Ground-state conditions on ⟨X⟩ for the transverse-field Ising ferromagnet on a bond-depleted simple cubic lattice, J = (−1, −0.4, −1, −1), h = 2.5

Spins 1/2 with Pauli matrices X, Y, Z sit on an infinite simple cubic lattice with 1/6 of its bonds removed. Its 3D cell has four sites (A1, A2, B1, B2), and B2(1,0,0) is B2 shifted by (1,0,0) cells. Each cell's ten bonds form four symmetry classes:
class 1, J₁ = −1: B1–B2, B1–B2(1,0,0) (making chains)
class 2, J₂ = −0.4: A1–A2, A1–A2(1,0,0) (making chains)
class 3, J₃ = −1: A1–A2(0,0,1), A1–A2(1,0,1) (making chains)
class 4, J₄ = −1: A1–B1, A1–B1(0,−1,0), A2–B2, A2–B2(0,−1,0) (making chains)
H = Σ J ZᵢZⱼ − h Σ Xᵢ counts each bond once, with h = 2.5. Bound x(A), the mean of ⟨X⟩ over the A sites, from both sides, for every periodic state that has the least energy per site, e.

Bounds and ranges are rounded outwards (lower ends down, upper ends up). Widths and percentages come from the printed numbers.

Let z₁, z₂, z₃, z₄ be the means of ⟨ZZ⟩ over each class and x(A), x(B) those of ⟨X⟩ over each letter's sites. Then e = −0.5 z₁ − 0.2 z₂ − 0.5 z₃ − z₄ − 1.25 x(A) − 1.25 x(B). A ground state is stationary, ⟨[H, O]⟩ = 0 for any local O. It is also stable, ⟨P†[H, P]⟩ ≥ 0, as no local operator P can lower its energy (Bratteli–Kishimoto–Robinson). Both conditions are linear in the state, so they survive averaging over symmetries.

Call A1 site 0 and its neighbours A2, A2(1,0,0), A2(0,0,1), A2(1,0,1), B1, B1(0,−1,0) sites 1 to 6. Then
  [H, Z₀]/2i = 2.5 Y₀
  [H, Y₀]/2i = −2.5 Z₀ + 0.4 X₀Z₁ + 0.4 X₀Z₂ + X₀Z₃ + X₀Z₄ + X₀Z₅ + X₀Z₆
For P = aZ₀ + ibY₀, stability reads a²(2.5 x(A)) + 2ab(2.5) + b²(2.5 x(A) + 0.8 z₂ + 2z₃ + 2z₄) ≥ 0 for all real a and b. So x(A) > 0 and, since |⟨ZZ⟩| ≤ 1, the determinant gives 2.5 x(A)² + 4.8 x(A) ≥ 2.5. That alone proves x(A) ≥ 0.426.
Stationarity of Y₀Z₁, with equivalent strings merged, is
  0.4 x(A) + 2.5 ⟨Y₀Y₁⟩ − 2.5 z₂ + 0.4 ⟨X₀Z₁Z₂⟩ + ⟨X₀Z₁Z₃⟩ + ⟨X₀Z₁Z₄⟩ + 2⟨X₀Z₁Z₅⟩ = 0.

Any state bounds e from above. These repeat a unit along the given cell vectors, perhaps with commuting or disjoint gates on top, so that interval arithmetic can evaluate them on the infinite lattice.
optimized unit | repeated by | e ≤
four unentangled spins | (1,0,0) (0,1,0) (0,0,1) | −2.9143
four spins with 10 commuting gates exp(−iθSᶻSᶻ), one a bond, in local axes | (1,0,0) (0,1,0) (0,0,1) | −2.9305
one 16-site cluster | (2,0,0) (0,1,1) (0,1,−1) | −2.9245
one 16-site cluster joined by four 4-site gates | (2,0,0) (1,−1,1) (0,1,1) | −2.9298

The matrix ⟨P†Q⟩ over any list of operators is positive semidefinite in every state. A ground state averaged over symmetries keeps its energy, so entries can be equated under translations and 8 point operations, and many vanish or coincide by spin symmetries and time reversal. Optimizing over the remaining entries, or moments, is a semidefinite program, whose dual certificate is verified in interval arithmetic. Lists are centred on A1 and B1, with 1 included, and reach is the sum of an operator's sites' distances from the centre, in bonds. This positivity uses X, Y, Z to reach 2 (75+51); H's own bond strings to reach 3 (32+20); other Pauli strings on bonds to reach 1 (48+32). Stability uses X, Y, Z to reach 1 (21+15); bond strings to reach 1 (54+36). The equations come from those short products O of two listed operators whose commutator needs no new moment. Each row minimizes and maximizes x(A), and also e where no trial energy is assumed.
row | constraints | moments | equations | x(A) | width, of the possible 2 | e | seconds for x(A)
1 | positivity, and e at most the unentangled state's | 750 | 0 | 0.409 to 0.754 | 17% | ≥ −2.9510 | 1
2 | positivity, and e at most the best trial state's | 750 | 0 | 0.454 to 0.713 | 13% | ≥ −2.9510 | 1
3 | positivity and stationarity, with no trial state | 750 | 17 | −0.959 to 0.959 | 96% | −2.9508 to 2.9508 | 0.9
4 | row 3, and stability for P on one site | 750 | 17 | 0.530 to 0.943 | 21% | −2.9508 to −2.5101 | 1
5 | row 3, and stability for sums of one-site operators | 750 | 17 | 0.535 to 0.938 | 20% | −2.9508 to −2.6281 | 1
6 | row 5, with bond strings in those sums | 1038 | 62 | 0.556 to 0.934 | 19% | −2.9481 to −2.6784 | 3
7 | row 6 without stationarity | 1038 | 0 | 0.554 to 0.938 | 19% | −2.9503 to −2.6709 | 2
8 | row 6, and e at most the best trial state's | 1038 | 62 | 0.556 to 0.630 | 3.7% | ≥ −2.9481 | 3
9 | row 8 with longer lists | 3529 | 125 | 0.559 to 0.607 | 2.4% | ≥ −2.9408 | 66

Row 9 takes three-spin products to reach 2 (405+162) for positivity. The trial energy alone (row 2) leaves a window of 0.259, stability and stationarity alone (row 6) leave 0.378, and together (row 8) they leave 0.074. With no wavefunction at all, the conditions prove e ≤ −2.6784, which is weaker than even the unentangled state.

The rows' certificates aren't printed. Row 9 gives the best lower bound on e, and a trial state the best upper one. So −2.9408 ≤ e ≤ −2.9305, which is 0.0162 to 0.0265 below the unentangled state's −2.9143. Quantum Monte Carlo on 1536 sites at temperature 1/10 gives an uncertified −2.9319 ± 0.0006.
The result is 0.559 ≤ x(A) ≤ 0.607, from row 9. The unentangled state has 0.534, which is ruled out, and the best trial state has 0.559. Row 8 also bounds other symmetry-averaged means:
mean | proved range
z₁ | 0.531 to 0.623
z₂ | 0.573 to 0.691
z₃ | 0.598 to 0.700
ZZ on A1–B2 (2 steps apart) | 0.539 to 0.646
ZZ on A1–A1(1,0,0) (2 steps apart) | 0.551 to 0.694
ZZ on A1–B1(1,0,0) (3 steps apart) | 0.504 to 0.661

At other fields, row 6 needs no trial state to give:
h | x(A) | e | width of e's range, relative to its lower end
1 | 0.210 to 0.851 | −2.3157 to −1.2514 | 46%
1.5 | 0.320 to 0.885 | −2.4631 to −1.7303 | 30%
2 | 0.434 to 0.912 | −2.6732 to −2.2037 | 18%
3 | 0.683 to 0.949 | −3.2896 to −3.1568 | 4.0%
3.5 | 0.808 to 0.960 | −3.6954 to −3.6389 | 1.5%
4.5 | 0.949 to 0.975 | −4.6264 to −4.6127 | 0.30%